Exactly solvable pieces for the spin-1 Heisenberg model on a bond-depleted body-centred cubic lattice, J = (1, 1, 1/2)

Spins 1 sit on an infinite body-centred cubic lattice with 1/6 of its bonds removed. Its 3D cell has three sites (A, B1, B2), and B1(1,1,0) is B1 shifted by (1,1,0) cells. Each cell's ten bonds form three symmetry classes:
class 1, J₁ = 1: A–B1, A–B1(1,1,0), A–B2, A–B2(1,1,0) (making one-dimensional strands)
class 2, J₂ = 1: B1–B2(0,0,1), B1–B2(−1,−1,1) (making chains)
class 3, J₃ = 1/2: A–B1(1,0,0), A–B1(0,1,0), A–B2(1,0,0), A–B2(0,1,0) (making one-dimensional strands)
H = Σ J Sᵢ·Sⱼ counts each bond once, with ħ = 1. Bound the ground-state energy per site, e.

Decimal bounds are rounded outwards (lower ones down, upper ones up). Gaps and percentages come from the printed numbers.

Let cₖ be the mean of ⟨S·S⟩ over class k. The classes have 4/3, 2/3 and 4/3 bonds per site, so e = (4/3)c₁ + (2/3)c₂ + (2/3)c₃. An operator inequality on a small piece, averaged over its symmetry copies, constrains c₁, c₂ and c₃ in any state. Minimizing e under such constraints gives a lower bound. A piece's sites are numbered as listed, and a sum of spins shares its letter with its quantum number.

Single bonds allow −2 ≤ c₁, c₂, c₃ ≤ 1, so e ≥ −16/3, with the optimum c = (−2, −2, −2).

Stars.
(a) On the four-arm star {A, B1, B2, B1(1,1,0), B2(1,1,0)}, K = S₂+S₃+S₄+S₅ and T = S₁+K give S₁·K = (1/2)T(T+1) − (1/2)K(K+1) − 1, with minimum −5 at (K, T) = (4, 3) (next −4 at (3, 2), then −3 at (2, 1)). Its four bonds of class 1 give 4c₁ ≥ −5, which the last optimum's −8 violates.
(b) On the six-arm star {B1, A, A(−1,0,0), A(0,−1,0), B2(0,0,1), A(−1,−1,0), B2(−1,−1,1)}, K = S₂+…+S₇ and T = S₁+K give S₁·K = (1/2)T(T+1) − (1/2)K(K+1) − 1, with minimum −7 at (K, T) = (6, 5) (next −6 at (5, 4), then −5 at (4, 3)). Its bonds 1–2, 1–6 (class 1), 1–5, 1–7 (class 2) and 1–3, 1–4 (class 3) give 2c₁ + 2c₂ + 2c₃ ≥ −7, which the last optimum's −12 violates.
By (a) and (b), e = (1/6)(4c₁) + (1/3)(2c₁ + 2c₂ + 2c₃) ≥ −5/6 − 7/3 = −19/6, now at c = (−5/4, −5/4, −1).

Complete multipartite pieces.
(c) On the square {A, B2(0,0,1), B1, B1(1,1,0)} (opposite corners first), K = S₁+S₂, L = S₃+S₄ and T = K+L give K·L = (1/2)T(T+1) − (1/2)L(L+1) − (1/2)K(K+1), with minimum −6 at (K, L, T) = (2, 2, 0) (next −5 at (2, 2, 1)). Its bonds 1–3, 1–4 (class 1) and 2–3, 2–4 (class 2) give 2c₁ + 2c₂ ≥ −6, which the last optimum's −5 satisfies.
They gain nothing, as c = (−5/4, −5/4, −1) still satisfies all 6 inequalities kept for these pieces. The others aren't listed here.

Trial states give upper bounds.
Put B1 and B2 down and A up, reversing with each step along the third axis. Then 4 of 4, 2 of 2 and 4 of 4 bonds are antiparallel, so c = (−1, −1, −1) and e ≤ −8/3 < −2.6666.
On each antiparallel bond, with i up and j down, now apply exp(−2iθ SˣᵢSʸⱼ), and write s = sin θ, u = cos θ. These gates commute, and a partner of spin S shortens a site's mean spin by u^(2S). Summing 2S over a site's partners gives m = 16 (A) and 12 (B1, B2). With g = uᵐ⁻¹, a gated bond's ⟨S·S⟩ is multiplied by gᵢgⱼ + s(gᵢ + gⱼ):
  c₁ = −u²⁶ − su¹¹ − su¹⁵
  c₂ = −u²² − 2su¹¹
  c₃ = −u²⁶ − su¹¹ − su¹⁵
At s = 0.08, c ≈ (−1.07338, −1.08626, −1.07338) and e ≤ −2.8709.

Each row keeps the pieces above it, except in the last column. Gaps run from the exact fractions above to the −2.8709 of the gated state, relative to its magnitude.
pieces added | inequalities kept for these pieces (the strongest for each left side) | e ≥ | gap | e ≥ from these and single bonds
single bonds | 6 | −5.3334 | 86% | −5.3334
stars | 18 | −3.1667 | 10% | −3.1667
complete multipartite pieces | 6 | −3.1667 | 10% | −3.6667
The last column also rests on:
  4c₁ + 4c₃ ≥ −10, from equal weights on the complete bipartite graph of 2 + 4 sites {A, A(1,0,0), B1(1,0,0), B2(1,0,0), B1(1,1,0), B2(1,1,0)}
  for complete multipartite pieces, e = (1/3)(2c₁ + 2c₂) + (1/6)(4c₁ + 4c₃) ≥ −2 − 5/3 = −11/3
Of the inequalities kept in all rows together, 20 aren't printed above, as no bound in the table needs them.

So −3.1667 ≤ e ≤ −2.8709. The gated state leaves slack 0.7065 in (a) and 0.5340 in (b). Multiplied by 1/6 and 1/3, that is 40% and 60% of the gap of 0.2958. With e ≤ −2.8709, single bonds and the lettered inequalities force −1.250 ≤ c₁ ≤ −0.806; c₂ ≤ 0.194; c₃ ≤ −0.056.

Varying J₃ alone also uses:
  4c₃ ≥ −5, from equal weights on the four-arm star {A, B1(1,0,0), B1(0,1,0), B2(1,0,0), B2(0,1,0)}
  2c₁ + 2c₂ ≥ −5, from equal weights on the four-arm star {B1, A, B2(0,0,1), A(−1,−1,0), B2(−1,−1,1)}
  4c₁ + 4c₃ ≥ −9, from equal weights on the eight-arm star {A, B1, B2, B1(1,0,0), B1(0,1,0), B2(1,0,0), B2(0,1,0), B1(1,1,0), B2(1,1,0)}
The bound is then a broken line:
J₃ | optimal c | e ≥
0 to 1 | (−5/4, −5/4, −1) | −5/2 − (4/3)J₃
1 to 2 | (−1, −5/4, −5/4) | −13/6 − (5/3)J₃